Certifying the spin gap of 1,8-naphthyridine in the Pariser–Parr–Pople model

The molecule is C₈H₆N₂, with the SMILES c1cnc2ncccc2c1. Its 10 heavy atoms, numbered in that order, have one π orbital each, and the 11 bonds are 1–2–…–10, 1–10 and 4–9. The Hamiltonian is H = −t Σ hᵢⱼ + Σ εᵢnᵢ + U Σ nᵢ↑nᵢ↓ + Σ Vᵢⱼ(nᵢ − 1)(nⱼ − 1), where hᵢⱼ = Σσ (c†ᵢσ cⱼσ + h.c.) hops along a bond. Here t = 2.4 eV and U = 11.13 eV. The site energy εᵢ is −2 eV on nitrogens 3 and 5, and 0 elsewhere. The geometry is idealized as flat, with bonds of 1.4 Å and regular rings. The last sum has each pair of atoms once. At r Å apart, Vᵢⱼ is the Mataga–Nishimoto form U/(1 + Ur/14.4) rounded to 0.01 eV, which at the shortest distances gives 5.35 eV at 1.40 Å, 3.87 eV at 2.425 Å and 3.52 eV at 2.80 Å.

For 10 π electrons in this finite lattice model, E(S) is the lowest energy with total spin S. Which spin lies lowest, and by how much?

Bounds are rounded outwards (lower ones down, upper ones up). Gaps and percentages come from the rounded numbers.

The Hückel levels are −6.0570, −4.3516, −3.7245, −2.4000, −2.2597, 0.9120, 2.4000, 2.5116, 3.6993 and 5.2700 eV, so 10 free electrons close a shell below a gap of 3.1717 eV. Atom by atom, the frontier orbitals are (0.38, −0.05, −0.43, 0, 0.43, 0.05, −0.38, −0.41, 0, 0.41) at −2.2597 eV and (0.17, 0.39, −0.32, 0, 0.32, −0.39, −0.17, 0.46, 0, −0.46) at 0.9120 eV. The table has the first four of the six possible spins.

S | multiplets | free electrons | E(S) ≤ (Lanczos vector)
0 | 19,404 | −37.59 | −24.579
1 | 29,700 | −34.41 | −22.488
2 | 12,375 | −29.61 | −19.148
3 | 1,925 | −23.38 | −15.075

The trial states suggest Δ = E(1) − E(0) ≈ 2.091 eV, but a positive lower bound on Δ needs a lower bound on E(1) above −24.579 eV. We minimize ⟨H⟩ over moments for which ⟨A†B⟩ is a positive semidefinite matrix, and verify the dual solution in interval arithmetic. The sector enters as ⟨A†Z⟩ = 0 for Z = Σnᵢ − 10 and the total Sᶻ − S and S⁺, which annihilate a multiplet's top state. Moments are averaged over the symmetry (1↔7, 2↔6, 3↔5, 8↔10). Rung 0 draws A and B from 1, cᵢσ, nᵢ, nᵢ↑nᵢ↓, cᵢ↑cᵢ↓ and the spins Sᵢ, and each later rung adds a family, all together with adjoints, spin-rotated images and i ↔ j.

rung | added | moments | seconds | E(0) ≥ | E(1) ≥ | Δ ≥ | Δ ≤
0 | – | 183 and 331 | 0.2 | −36.840 | −33.874 | −9.295 | 14.352
1 | nᵢ↓cᵢ↑ on the 10 atoms | 254 and 473 | 0.4 | −27.926 | −26.116 | −1.537 | 5.438
2 | c†ᵢσ cⱼσ′ and cᵢσ cⱼσ′ on the 11 bonds | 586 and 1357 | 5.3 | −26.243 | −24.412 | 0.167 | 3.755
3 | Sᶻᵢcⱼ↑ + S⁻ᵢcⱼ↓ on the 11 bonds | 849 and 1883 | 6.9 | −25.565 | −23.806 | 0.773 | 3.077
4 | nᵢcⱼ↑ on the 11 bonds | 1282 and 2763 | 20 | −25.336 | −23.518 | 1.061 | 2.848
5 | c†ⱼ↓cᵢ↑cᵢ↓ on the 11 bonds | 1879 and 3957 | 41 | −25.225 | −23.406 | 1.173 | 2.737

Rung 2 is the first to prove Δ > 0, and the last bracket is 75% as wide as the expected gap. For the other spins, rung 1 without the condition on S⁺ gives E(S) ≥ −22.509 eV for all S ≥ 2. So the ground state is a singlet, and these bounds put every other spin at least 1.173 eV higher. The differences of each rung's two lower bounds, 1.810, 1.831, 1.759, 1.818 and 1.819 eV from rung 1 on, are only estimates. At rung 3, a rotation-invariant mixture with only ⟨S²⟩ ≥ 2 has 849 moments and gives E(1) ≥ −25.553 eV, a loss of 1.747 eV. Keeping Sᶻ = 1 but dropping the condition on S⁺ gives −23.808 eV, a loss of 0.002 eV.

Some uncertified moments at rung 5, beside the symmetry-averaged trial states', are:

moment | S = 0, optimum | S = 0, trial | S = 1, optimum | S = 1, trial
⟨Sᶻ₁⟩ | 0.000 | 0.000 | 0.086 | 0.070
⟨Sᶻ₂⟩ | 0.000 | 0.000 | 0.082 | 0.058
⟨Sᶻ₃⟩ | 0.000 | 0.000 | 0.148 | 0.188
⟨Sᶻ₄⟩ | 0.000 | 0.000 | 0.024 | −0.015
⟨Sᶻ₈⟩ | 0.000 | 0.000 | 0.159 | 0.201
⟨Sᶻ₉⟩ | 0.000 | 0.000 | 0.025 | −0.017
⟨h₁₂⟩ | 1.122 | 1.088 | 1.184 | 1.300
⟨h₁,₁₀⟩ | 1.289 | 1.344 | 0.990 | 0.891
⟨h₂₃⟩ | 1.283 | 1.338 | 1.009 | 0.933
⟨h₃₄⟩ | 1.034 | 0.994 | 1.016 | 1.008
⟨h₄₉⟩ | 0.971 | 1.043 | 0.876 | 0.913
⟨h₈₉⟩ | 1.038 | 0.998 | 1.015 | 1.013
electrons per orbital at −3.7245 | 1.920 | 1.908 | 1.867 | 1.841
electrons per orbital at −2.4000 | 1.856 | 1.889 | 1.684 | 1.814
electrons per orbital at −2.2597 | 1.770 | 1.818 | 1.305 | 1.194
electrons per orbital at 0.9120 | 0.250 | 0.194 | 0.779 | 0.841